Proving the ground-state spin of a seven-site cluster with 14 bonds as a hopping varies

The seven sites have one orbital each, and the 14 bonds are 1–2–…–7, 1–5, 1–7, 2–6, 2–7, 3–6, 3–7, 4–6 and 5–7. The Hamiltonian is H = −t Σ hᵢⱼ + U Σ nᵢ↑nᵢ↓, where hᵢⱼ = Σσ (c†ᵢσ cⱼσ + h.c.) hops along a bond. Here t = −1 and U = 8, so energies are in units of |t|.

Let H(λ) be this Hamiltonian with the hopping on 1–5 and 4–5 multiplied by λ. E(S) is the finite model's lowest energy with six electrons and total spin S. Which spin is lowest at each point of 0.2 ≤ λ ≤ 2?

Lower bounds are rounded down, intervals where the spin is proved are rounded inwards, and those that contain a crossing outwards. Percentages come from the printed intervals.

Values on a grid prove nothing in between, but each E is a minimum of functions linear in λ, and so is concave. It therefore lies above the chord through any two lower bounds, between their points, and below the straight line ⟨H(λ)⟩ of any one trial state, whose slope is that state's hopping energy on the scaled bonds per unit λ. The lower bounds below come from verified Cholesky factorizations (the numbers of multiplets are 490 for S = 0 and 588 for S = 1; 1.1 s in all), and the lines from the lowest state at each point, rounded upwards.

λ | E(0) ≥ | line above E(0) | E(1) ≥ | line above E(1) | other spins ≥
0.2 | −4.8119 | −4.8064 − 0.0269λ | −4.7423 | −4.7316 − 0.0532λ | −4.3988
0.5 | −4.8320 | −4.7776 − 0.1087λ | −4.7956 | −4.6361 − 0.3188λ | −4.4635
0.625 | −4.8480 | −4.7558 − 0.1472λ | −4.8466 | −4.5267 − 0.5116λ | −4.4956
0.65 | −4.8518 | −4.7505 − 0.1555λ | −4.8600 | −4.4946 − 0.5619λ | −4.5024
0.8 | −4.8791 | −4.7102 − 0.2109λ | −4.9708 | −4.2284 − 0.9278λ | −4.5466
1 | −5.1586 | −3.467 − 1.6915λ | −5.2035 | −3.8326 − 1.3707λ | −4.6176
1.16 | −5.4413 | −3.3115 − 1.8358λ | −5.4430 | −3.5765 − 1.6089λ | −4.7240
1.2 | −5.5153 | −3.2746 − 1.8671λ | −5.5083 | −3.5197 − 1.657λ | −4.7670
1.5 | −6.1060 | −3.0164 − 2.0596λ | −6.0499 | −3.1506 − 1.9328λ | −5.1607
2 | −7.1937 | −2.6444 − 2.2746λ | −7.0922 | −2.6714 − 2.2103λ | −5.9896

The lines above E(0) from λ = 1.5 and 2 meet at λ ≈ 1.73023, at a height of −6.5800. The nearest rival chord, under E(1), is at −6.5298 there and clears both ends too, so S = 0 on that whole interval. Between λ = 0.625 and 0.65, the chord under E(1) minus the line −4.7558 − 0.1472λ above E(0) goes from 0.0012 to −0.00852, which gives S = 0 from 0.625 up to 0.6280. Between λ = 1.16 and 1.2, the chord under E(0) minus the line −3.5765 − 1.6089λ above E(1) goes from 0.001524 to −0.00812, which gives S = 1 from 1.16 up to 1.1663. The points were chosen one at a time, each near the middle of a long stretch that was still open. Using every interval's chords and the lines from its two ends, they decide this much:

point added | proved | share of the range left open
0.2 and 2 | S = 0 on (0.2, 0.25) and (1.9, 2) | 92%
1 | S = 0 on (0.2, 0.32) and (1.74, 2); S = 1 on (0.96, 1.06) | 73%
1.5 | S = 0 on (0.2, 0.32) and (1.35, 2); S = 1 on (0.96, 1.08) | 51%
0.5 | S = 0 on (0.2, 0.55) and (1.35, 2); S = 1 on (0.94, 1.08) | 37%
0.8 | S = 0 on (0.2, 0.57) and (1.35, 2); S = 1 on (0.69, 1.08) | 22%
1.2 | S = 0 on (0.2, 0.57) and (1.19, 2); S = 1 on (0.69, 1.14) | 9.4%
0.65 | S = 0 on (0.2, 0.619) and (1.181, 2); S = 1 on (0.632, 1.143) | 2.8%
1.16 | S = 0 on (0.2, 0.619) and (1.17, 2); S = 1 on (0.632, 1.166) | 0.94%
0.625 | S = 0 on (0.2, 0.628) and (1.1697, 2); S = 1 on (0.6294, 1.1663) | 0.27%

The singlet and the triplet cross somewhere in 0.6280 ≤ λ ≤ 0.6294. At λ = 0.625 their lines' slopes are −0.1472 and −0.5116, so raising λ favours the triplet. The triplet and the singlet cross somewhere in 1.1663 ≤ λ ≤ 1.1697. At λ = 1.16 their lines' slopes are −1.6089 and −1.8358, so raising λ favours the singlet.